Casimir bounds for spins 1/2 and 5/2 on a triangulated polyhedron with 16 vertices

Sites 1…6, 9, 12…16 have spin s = 1/2; sites 7, 8, 10, 11 have spin s = 5/2. H = Σ J Sᵢ·Sⱼ over 42 bonds:
J = 4 on 2–7, 2–8, 3–8, 3–10, 4–10, 4–11, 5–7, 5–11, 6–7, 6–11, 7–13, 7–15, 8–9, 8–15, 8–16, 9–10, 10–12, 10–16, 11–12, 11–13
J = 2 on the path 1–2–…–6, the path 12–13–…–16, 1–3, 1–4, 1–5, 2–5, 3–9, 6–13, 9–16, 12–14, 12–16, 13–15, 14–16
J = 1 on 7–8, 10–11
Bound E₀, the lowest of its 5,308,416 energies, by splitting H into solvable pieces.

Bounds are rounded outwards (lower ones down, upper ones up). Gaps, the slack and its shares come from the printed numbers.

If H is a sum of pieces, E₀ is at least the sum of their lowest eigenvalues. S(A) sums the spins on the sites A, so S(A)² = Σ s(s+1) + 2Σ Sᵢ·Sⱼ. Two such spins of sizes a and b, coupled to c (written a ⊗ b → c), have S(A)·S(B) = [c(c+1) − a(a+1) − b(b+1)]/2. Images are under the 8 symmetries generated by (3 5)(6 9)(7 8)(10 11)(13 16), (2 4)(7 11)(8 10)(12 15) and (1 14)(2 12)(3 13)(4 15)(5 16)(6 9)(7 10)(8 11).

Minimizing each bond, E₀ ≥ −20×2×(1/2)×(1/2 + 1) − 20×4×(1/2)×(5/2 + 1) − 2×(5/2)×(5/2 + 1) = −187.5. That would need S₃·S(1,2,4,8,9,10) = −4×0.75 − 2×1.75 = −6.5, below its minimum −4.

A star is a site with some of its neighbours. A linear program shares the couplings among stars:
  0.5 S₇·S(2,5,6,8,13,15) ≥ −0.5×(5/2)×(5 + 1) = −7.5 [4 images]
  S₃·S(1,2,8,9,10) ≥ −(1/2)×(13/2 + 1) = −3.75 [8 images]
  S₂·S(1,3,7,8) ≥ −(1/2)×(6 + 1) = −3.5 [8 images]
  1.5 S₂·S(7,8) ≥ −1.5×(1/2)×(5 + 1) = −4.5; likewise S₄·S(10,11), S₁₂·S(10,11) and S₁₅·S(7,8)
  1.5 S₃·S(8,10) ≥ −1.5×(1/2)×(5 + 1) = −4.5; likewise S₅·S(7,11), S₁₃·S(7,11) and S₁₆·S(8,10)
  3.5 S₆·S(7,11) ≥ −3.5×(1/2)×(5 + 1) = −10.5; likewise S₉·S(8,10)
Pairs in several pieces get their full J: 2×1 = 2 on 1–2, 1–3, 2–3, 3–9; 1.5 + 2×1 + 0.5 = 4 on 2–7, 3–8; 3.5 + 0.5 = 4 on 6–7; 2×0.5 = 1 on 7–8 (and pairs equivalent by symmetry). So E₀ ≥ −4×7.5 − 8×3.75 − 8×3.5 − 4×4.5 − 4×4.5 − 2×10.5 = −145. No weights do better: ⟨Sᵢ·Sⱼ⟩ = −0.25 on 1–2, 1–3, 2–3, 3–9; −1.5 on 2–7, 3–8, 6–7; −7.5 on 7–8 (and images) obeys all such inequalities at this energy. But it makes S(2,7,8)² = 18.25 + 2×(−2×1.5 − 7.5) = −2.75, below its minimum 0.75.

Adding triangles:
  S₃·S(1,2,8,10) ≥ −(1/2)×(6 + 1) = −3.5 [8 images]
  2 S₂·S(1,7,8) ≥ −2×(1/2)×(11/2 + 1) = −6.5; likewise S₄·S(1,10,11), S₁₂·S(10,11,14) and S₁₅·S(7,8,14)
  S₃·S(2,8,10) ≥ −(1/2)×(11/2 + 1) = −3.25 [8 images]
  2 S₆·S(5,7,11) ≥ −2×(1/2)×(11/2 + 1) = −6.5; likewise S₆·S(7,11,13), S₉·S(3,8,10) and S₉·S(8,10,16)
  1.5 S₂·S(7,8) ≥ −1.5×(1/2)×(5 + 1) = −4.5; likewise S₄·S(10,11), S₁₂·S(10,11) and S₁₅·S(7,8)
  0.25 S(2,7,8)² ≥ 0.25×(1/2)×(3/2) = 0.1875; likewise S(4,10,11)², S(7,8,15)² and S(10,11,12)²
Pairs in several pieces get their full J: 2×1 = 2 on 1–3, 2–3; 2 + 1.5 + 0.5 = 4 on 2–7; 4×1 = 4 on 3–8; 2×2 = 4 on 6–7; 2×0.5 = 1 on 7–8 (and pairs equivalent by symmetry). Subtract the squares' s(s+1) terms, 1×0.75 + 2×8.75 = 18.25. So E₀ ≥ −8×3.5 − 4×6.5 − 8×3.25 − 4×6.5 − 4×4.5 + 4×0.1875 − 18.25 = −141.5. Bicliques such as S(2,4)·S(1,3,5) gain nothing.

S(A)², S(B)² and S(A)·S(B) commute, so mixed pieces are solvable too, bonded or not:
  2 S₃·S(1,2,4,8,10) + (9/100) S(1,2,4,8,10)² is least at 1/2 ⊗ 11/2 → 5: 2×(−13/4) + (9/100)×(143/4) = −1313/400 [4 images]
  −(9/100) S(2,7)·S(3,4,11) + (3/100) S(2,7)² + (9/200) S(3,4,11)² is least at 3 ⊗ 5/2 → 11/2: −(9/100)×(15/2) + (3/100)×12 + (9/200)×(35/4) = 63/800 [8 images]
  −(41/100) S₁·S(2,7,8) + (7/200) S(2,7,8)² is least at 1/2 ⊗ 5/2 → 3: −(41/100)×(5/4) + (7/200)×(35/4) = −33/160 [4 images]
  (41/20) S₂·S(1,7,8) + (23/200) S(1,7,8)² is least at 1/2 ⊗ 7/2 → 3: (41/20)×(−9/4) + (23/200)×(63/4) = −2241/800 [4 images]
  2 S(3,9)·S(8,10) + S(3,9)² is least at 1 ⊗ 5 → 4: 2×(−6) + 2 = −10 [4 images]
  (31/20) S₂·S(7,8) + (1/10) S(7,8)² is least at 1/2 ⊗ 3 → 5/2: (31/20)×(−2) + (1/10)×12 = −19/10 [4 images]
Pairs in several pieces get their full J: 41/20 + 2×9/50 − 41/100 = 2 on 1–2; 23/100 + 9/50 − 41/100 = 0 on 1–7; 2 + 9/100 − 9/100 = 2 on 2–3; 2×9/50 − 4×9/100 = 0 on 2–4, 7–11; 41/20 + 31/20 + 9/50 + 9/100 + 7/100 + 3/50 = 4 on 2–7; 9/50 − 2×9/100 = 0 on 2–10; 9/100 − 9/100 = 0 on 3–7; 2×2 = 4 on 3–8, 6–7; 2×23/100 + 2×1/5 + 2×7/100 = 1 on 7–8 (and pairs equivalent by symmetry). Subtract the squares' s(s+1) terms, (266/25)×(3/4) + (83/25)×(35/4) = 3703/100. So E₀ ≥ −4×1313/400 + 8×63/800 − 4×33/160 − 4×2241/800 − 4×10 − 4×19/10 − 3703/100 = −2729/25.

Any state's mean energy bounds E₀ from above. A collinear state with 2…6, 9, 12, 13, 15, 16 down frustrates 14 bonds and gives −20×5 − 8×0.5 + 12×0.5 + 2×6.25 = −85.5. In a coupled state Sᵢ acts as gᵢS(A) (projection theorem), with g = 1 at first. Joining A to B adds the energy K times the product S(A)·S(B), where K = Σ J gᵢgⱼ over the bonds between them:
  Align S(2,4) to 1: g = 1/2.
  Align S(3,9,16) to 3/2: g = 1/3, inner bonds 2×2×0.25 = 1.
  Align S(5,6,13) to 3/2: g = 1/3, inner bonds 2×2×0.25 = 1.
  Align S(7,11) to 5: g = 1/2.
  Align S(8,10) to 5: g = 1/2.
  Align S(12,15) to 1: g = 1/2.
  S(3,9,16) with S(8,10), 3/2 ⊗ 5 → 7/2: product (15.75 − 3.75 − 30)/2 = −9, K = 6×4×(1/3)×(1/2) = 4, energy −36; g scales by (3.75 − 9)/15.75 = −1/3 and 4/3.
  S(5,6,13) with S(7,11), 3/2 ⊗ 5 → 7/2: product (15.75 − 3.75 − 30)/2 = −9, K = 6×4×(1/3)×(1/2) = 4, energy −36; g scales by (3.75 − 9)/15.75 = −1/3 and 4/3.
  S(3,8,9,10,16) with S(5,6,7,11,13), 7/2 ⊗ 7/2 → 5: product (30 − 15.75 − 15.75)/2 = −0.75, K = 2×1×(2/3)×(2/3) = 8/9, energy −2/3; g scales by 1/2 and 1/2.
  S₁ with S(3,5…11,13,16), 1/2 ⊗ 5 → 11/2: product (35.75 − 0.75 − 30)/2 = 2.5, K = 2×2×(−1/18) = −2/9, energy −5/9; g scales by (0.75 + 2.5)/35.75 = 1/11 and 10/11.
  S(1,3,5…11,13,16) with S(2,4), 11/2 ⊗ 1 → 9/2: product (24.75 − 35.75 − 2)/2 = −6.5, K = 2×2×(1/11)×(1/2) + 4×2×(−5/99)×(1/2) + 4×4×(10/33)×(1/2) = 238/99, energy −1547/99; g scales by (35.75 − 6.5)/24.75 = 13/11 and −2/11.
  S(1…11,13,16) with S₁₄, 9/2 ⊗ 1/2 → 5: product (30 − 24.75 − 0.75)/2 = 2.25, K = 2×2×(−65/1089) = −260/1089, energy −65/121; g scales by (24.75 + 2.25)/30 = 9/10 and 1/10.
  S(1…11,13,14,16) with S(12,15), 5 ⊗ 1 → 4: product (20 − 30 − 2)/2 = −6, K = 4×4×(39/121)×(1/2) + 4×2×(−13/242)×(1/2) + 2×2×(1/10)×(1/2) = 141/55, energy −846/55.
So E₀ ≤ 2×1 − 2×36 − 2/3 − 5/9 − 1547/99 − 65/121 − 846/55 < −102.76, with S = 4.

method | certified E₀ | relative gap to −106.02
42 bonds | ≥ −187.50 | 77%
+ 604 stars | ≥ −145.00 | 37%
+ 28 triangles | ≥ −141.50 | 33%
+ 54 bicliques | ≥ −141.50 | 33%
28 pieces as above | ≥ −109.16 | 3.0%
best mixed pieces found on pairs, ≤ 6 connected sites, stars or bicliques (0.7 s) | ≥ −108.86 | 2.7%
SDP, ⟨O†O⟩ ≥ 0 for O linear in the spins (28 moments, <0.1 s) | ≥ −181.44 | 71%
SDP, O quadratic (892 moments, 2 s) | ≥ −106.93 | 0.86%
collinear | ≤ −85.50 | 19%
coupled | ≤ −102.76 | 3.1%
matrix-product state (80 multiplets kept, S = 4, 5 s) | ≤ −106.02 | 0

Uncertified ⟨Sᵢ·Sⱼ⟩, averaged over images, in the matrix-product state (coupled state in brackets): −0.26 (−0.30) on 1–2, −0.17 (−0.14) on 1–3, 0.15 (0.16) on 2–3, −1.10 (−0.98) on 2–7, −1.48 (−1.50) on 3–8, 0.25 (0.25) on 3–9, −1.48 (−1.50) on 6–7, −0.40 (−0.33) on 7–8. The last split's slack, −106.02 + 109.16 = 3.14, divides among its pieces by how far their means in that state (from unrounded correlations) exceed their minima:
piece | mean | minimum | share with images
2 S(3,9)·S(8,10) + S(3,9)² | −9.824 | −10 | 22%
−0.09 S(2,7)·S(3,4,11) + 0.03 S(2,7)² + 0.045 S(3,4,11)² | 0.165 | 63/800 | 22%
1.55 S₂·S(7,8) + 0.1 S(7,8)² | −1.753 | −1.9 | 19%
2.05 S₂·S(1,7,8) + 0.115 S(1,7,8)² | −2.67 | −2241/800 | 17%
−0.41 S₁·S(2,7,8) + 0.035 S(2,7,8)² | −0.112 | −33/160 | 12%
2 S₃·S(1,2,4,8,10) + 0.09 S(1,2,4,8,10)² | −3.220 | −3.2825 | 8%